Slowest relaxation of a stirred mixture of 4 species

N particles react by
2A ⇌ A + B, k = 2 forward, 4 back
A + C ⇌ B + C, k = 2 forward, 4 back
A + C ⇌ 2C, k = 9 forward, 6 back
A + C ⇌ 2D, k = 1 forward, 6 back
A + D ⇌ C + D, k = 3 forward, 2 back
B + D ⇌ 2D, k = 1 forward, 1 back
at rates k·nn′/N, or k·n(n − 1)/N for like reactants. Bound the master equation's least nonzero decay rate Δ, over all compositions, as N → ∞.

All bounds are rounded outwards (lower ones down, upper ones up). The percentage width comes from the printed bounds.

Write dp/dt = −Hp/N. Detailed balance holds at A:B:C:D = 2:1:3:1, so H is similar to a sum of positive terms hᵢⱼ, one for each pair of particles. Two particles: H = [[4,−4], [−4,4]] on AA,AB; H = [[12,−4,0,−12,−12], [−2,4,0,0,0], [0,0,1,0,−2], [−9,0,0,12,0], [−1,0,−1,0,14]] on AC,BC,BD,CC,DD; H = [[3,−2], [−3,2]] on AD,CD; and H = 0 on any other pair. So a pair term has norm at most 23.288.

Upper bounds. The fractions obey a′ = −2a² + 4ab − 12ac − 3ad + 4bc + 6c² + 2cd + 6d², b′ = 2a² − 4ab + 2ac − 4bc − bd + d², c′ = 8ac + 3ad − 6c² − 2cd + 6d², d′ = 2ac + bd − 13d². Near an equilibrium, linear observables are eigenfunctions up to an error of order 1/√N, so each nonzero eigenvalue x of the linearized dynamics is at least Δ. Among the species present, its matrix is minus the Jacobian. For absent species it is instead minus the rate matrix of one such particle in that background, which counts as lost when a reaction leaves two of them. For example, by composition A:B:C:D,
0:1:0:0 has [[4,0,0,0], [0,0,0,0], [0,0,4,0], [0,0,0,1]], x(x − 1)(x − 4)² = 0, so Δ ≤ 1.
2:1:0:0 has [[4,−8,0,0], [−4,8,0,0], [0,0,20,0], [0,0,0,7]]/3, x(3x − 7)(x − 4)(3x − 20) = 0, so Δ ≤ 7/3.
2:1:3:1 has [[43,−20,−18,−12], [−10,21,0,−1], [−27,0,22,−12], [−6,−1,−4,25]]/7, x(49x³ − 777x² + 3654x − 5260) = 0, so Δ ≤ 2.908.

Lower bounds. H² sums products of pair terms that coincide (≥ 0), share one particle (T) or are disjoint (R ≥ 0). If T + tR ≥ κH for n particles and some fixed t, averaging over the n-subsets of N particles gives T + tR(n − 3)/(N − 3) ≥ κH(N − 2)/(n − 2). For large N the left side is at most H², so Δ ≥ κ/(n − 2). For n = 3, κ is the least generalized eigenvalue away from the zero mode. On the classes of connected states on which H acts:
AAA,AAB,ABB: H = [[12,−8,0], [−12,12,−8], [0,−4,8]], T = [[144,−128,64], [−192,176,−96], [48,−48,32]], κ² − 16κ + 16 = 0, κ = 8 − 4√3
the 16 states connected to AAC: κ = −2.807
That proves nothing.
For n = 4, t = 1, κ is the least generalized eigenvalue away from the zero mode. On the classes of connected states on which H acts:
AAAA,AAAB,AABB,ABBB: H = [[24,−12,0,0], [−24,24,−16,0], [0,−12,20,−12], [0,0,−4,12]], T + R = [[672,−480,192,0], [−960,864,−576,192], [288,−432,480,−288], [0,48,−96,96]], (κ − 16)(κ² − 40κ + 96) = 0, κ = 20 − 4√19
the 30 states connected to AAAC: κ = −1.521
That proves nothing.

Lower bounds on Δ as n grows. Knabe's version uses only the n-particle gap ε and the pair term's norm, and the other columns are κ/(n − 2):
n | largest matrix | gap ε of H ≥ | Knabe (ε − 23.288)/(n − 2) | t = 0 | t = 1 | t = 100 | seconds
3 | 16 | 0.3991 | none | fails (≈ −2.8) | fails (≈ −2.8) | fails (≈ −2.8) | 0.02
4 | 30 | 0.8125 | none | fails (≈ −1.3) | fails (≈ −0.76) | 0.444 | 0.03
5 | 50 | 1.316 | none | fails (≈ −0.69) | fails (≈ −0.29) | 0.979 | 0.04
7 | 112 | 2.678 | none | fails (≈ −0.32) | 0.145 | 0.989 | 0.08
10 | 275 | 5.683 | none | fails (≈ −0.10) | 0.504 | 0.9941 | 0.4

So 0.9941 ≤ Δ ≤ 1, a width of 0.59% of the upper bound. A worst state (uncertified) at n = 10, t = 100 has mean composition ≈0:90:≈0:10%, against 0:100:0:0% for the best equilibrium above.